Confining the equilibrium size of ¹Σg⁺ in two electrons on four charges 1/2 (line)

Two electrons move in the continuum around fixed point charges: X(1), X(2), X(3) and X(4) lie on a line in that order, with spacing R. In atomic units Ĥ = h₁ + h₂ + 1/r₁₂ + C/R, with h = −∇²/2 − (1/2)/r_X(1) − (1/2)/r_X(2) − (1/2)/r_X(3) − (1/2)/r_X(4). Here C/R is the centres' exact repulsion, so C is 3·(1/4)/1 + 2·(1/4)/2 + (1/4)/3 ≈ 1.083. The point group is D∞h, of whose rotations about the z axis only multiples of 45° are used to sort the states. E(R) is the lowest level in ¹Σg⁺ (totally symmetric). Where is its minimum, with the shape held fixed?

Bounds are rounded outwards (lower ones down, upper ones up), C is rounded down in the bound for small R, and each chord's constant term comes from its rounded slope. Gaps and percentages come from the printed numbers, and the gaps are rounded up.

At each size, h is replaced by certified lower bounds on its levels, and 1/r₁₂ by the smaller (Q r₁₂ Q)⁻¹ on a set Q of orbital pairs. That is Bazley's lower bound on E, and it also gives a ρ below the next level. A normalized ψ of K correlated Gaussians gives the upper bound λ, with residual r = (Ĥ − λ)ψ. For a shift c that makes Ĥ + c positive, (Ĥ − E)(Ĥ − ρ)/(Ĥ + c) ≥ 0. This weighted form of Temple's inequality puts E within the gap μ(ρ + c)/(ρ − λ) of λ, for a certified μ ≥ ⟨r|(Ĥ + c)⁻¹|r⟩, rounded up far enough to cover the rounding of λ. An uncertified scan with a small basis locates the well and guides the choice of sizes. At R = 1.65, where ρ = −0.299 and c = 1.694:

K | λ | weighted gap
8 | −0.5224 | 0.00693·1.395/0.2234 ≤ 0.0433
16 | −0.52478 | 0.00141·1.395/0.22578 ≤ 0.00872
32 | −0.52525 | 0.000243·1.395/0.22625 ≤ 0.00150
64 | −0.525337 | 2.42×10⁻⁵·1.395/0.226337 ≤ 0.000150
128 | −0.5253448 | 1.95×10⁻⁶·1.395/0.2263448 ≤ 0.0000121
256 | −0.52534538 | 2.09×10⁻⁷·1.395/0.22634538 ≤ 0.00000129

The well's lowest upper bound is U = −0.52534538, at R = 1.65. Other sizes, each with its own c, can do with fewer Gaussians where they lie well above that:

R | Bazley | ρ | K | λ | weighted gap | best lower bound L | seconds
0.45 | 0.2589 | 0.771 | 8 | 0.2855 | 0.00577·3.464/0.4855 ≤ 0.0412 | 0.2589 | 7.2
1 | −0.4658 | −0.125 | 16 | −0.45145 | 0.00113·1.922/0.32645 ≤ 0.00666 | −0.45811 | 7.2
1.45 | −0.5310 | −0.271 | 64 | −0.521472 | 2.14×10⁻⁵·1.532/0.250472 ≤ 0.000131 | −0.521603 | 12
1.59 | −0.5341 | −0.292 | 128 | −0.5250377 | 1.96×10⁻⁶·1.437/0.2330377 ≤ 0.0000121 | −0.5250498 | 24
1.634 | −0.5340 | −0.298 | 256 | −0.52532226 | 2.00×10⁻⁷·1.41/0.22732226 ≤ 0.00000125 | −0.52532351 | 67
1.6455 | −0.5340 | −0.299 | 256 | −0.52534297 | 1.87×10⁻⁷·1.413/0.22634297 ≤ 0.00000117 | −0.52534414 | 68
1.65 | −0.5339 | −0.299 | 256 | −0.52534538 | 2.09×10⁻⁷·1.395/0.22634538 ≤ 0.00000129 | −0.52534667 | 73
1.657 | −0.5337 | −0.300 | 256 | −0.52534296 | 1.89×10⁻⁷·1.397/0.22534296 ≤ 0.00000118 | −0.52534414 | 76
1.67 | −0.5338 | −0.302 | 256 | −0.52531890 | 1.98×10⁻⁷·1.4/0.22331890 ≤ 0.00000125 | −0.52532015 | 74
1.72 | −0.5329 | −0.307 | 128 | −0.5250050 | 1.97×10⁻⁶·1.374/0.2180050 ≤ 0.0000125 | −0.5250175 | 24
1.9 | −0.5282 | −0.320 | 64 | −0.521578 | 2.51×10⁻⁵·1.28/0.201578 ≤ 0.000160 | −0.521738 | 12
2.7 | −0.4919 | −0.338 | 16 | −0.4882 | 0.00162·1.051/0.1502 ≤ 0.0114 | −0.4919 | 8.1
5.5 | −0.3882 | −0.320 | 8 | −0.3840 | 0.00643·0.704/0.0640 ≤ 0.0708 | −0.3882 | 6.7
12 | −0.3012 | −0.288 | 8 | −0.2983 | 0.00322·0.762/0.0103 ≤ 0.2383 | −0.3012 | 6.7

Scaling lengths by R turns R²Ĥ into a kinetic energy plus R times a fixed potential, so R²E is concave and lies above its chords. Between sizes a and b, R²(E − U) is therefore at least its own chord less |U|(R − a)(b − R). Give each size with L > U the reach w = R√((L − U)/|U|), rounded down. By Cauchy–Schwarz, E stays above U between two sizes whose reaches add up to more than the step between them:

R | L − U | w | w + next w, against the step
0.45 | 0.78424538 | 0.549 | 0.906 > 0.55
1 | 0.06723538 | 0.357 | 0.479 > 0.45
1.45 | 0.00374238 | 0.122 | 0.1597 > 0.14
1.59 | 0.00029558 | 0.0377 | 0.0482 > 0.044
1.634 | 0.00002187 | 0.0105 | 0.01302 > 0.0115
1.6455 | 0.00000124 | 0.00252 | —
1.65 | −0.00000129 | no reach | —
1.657 | 0.00000124 | 0.00254 | 0.01404 > 0.013
1.67 | 0.00002523 | 0.0115 | 0.0544 > 0.05
1.72 | 0.00032788 | 0.0429 | 0.1999 > 0.18
1.9 | 0.00360738 | 0.157 | 0.838 > 0.8
2.7 | 0.03344538 | 0.681 | 3.491 > 2.8
5.5 | 0.13714538 | 2.81 | 10.64 > 6.5
12 | 0.22414538 | 7.83 | —

For small R, uniting the centres and dropping the electrons' repulsion (1s², charge 2) gives E ≥ −4 + 1.0833/R, which is at least −0.39 up to R = 0.3. Its reach there is 0.152, and 0.701 > 0.15 joins it to R = 0.45. For large R, the lowest level of h is above −0.2316 at R = 12 and never falls on stretching (Lieb and Simon), so from there on E ≥ −0.4632 > U. Over all R, then, E is lowest between R = 1.6455 and 1.657 (±0.35%). The chords there, rounded down to R²E ≥ 1.42886743 − 1.73280227R and 1.43468668 − 1.73632909R, keep E above −0.5253468 and −0.5253480, so that minimum is in [−0.5253480, −0.52534538]. The minimum is between 0.27534538 and 0.2753480 below separated centres with one 1s electron on a charge 1/2 and one 1s electron on another charge 1/2 (−1/8 − 1/8 = −0.25), a depth known to ±0.00048%. Other ways of breaking up, or of changing shape, may lie lower. Bazley's bounds alone first exceed U at R = 1 and 2.7, going outwards.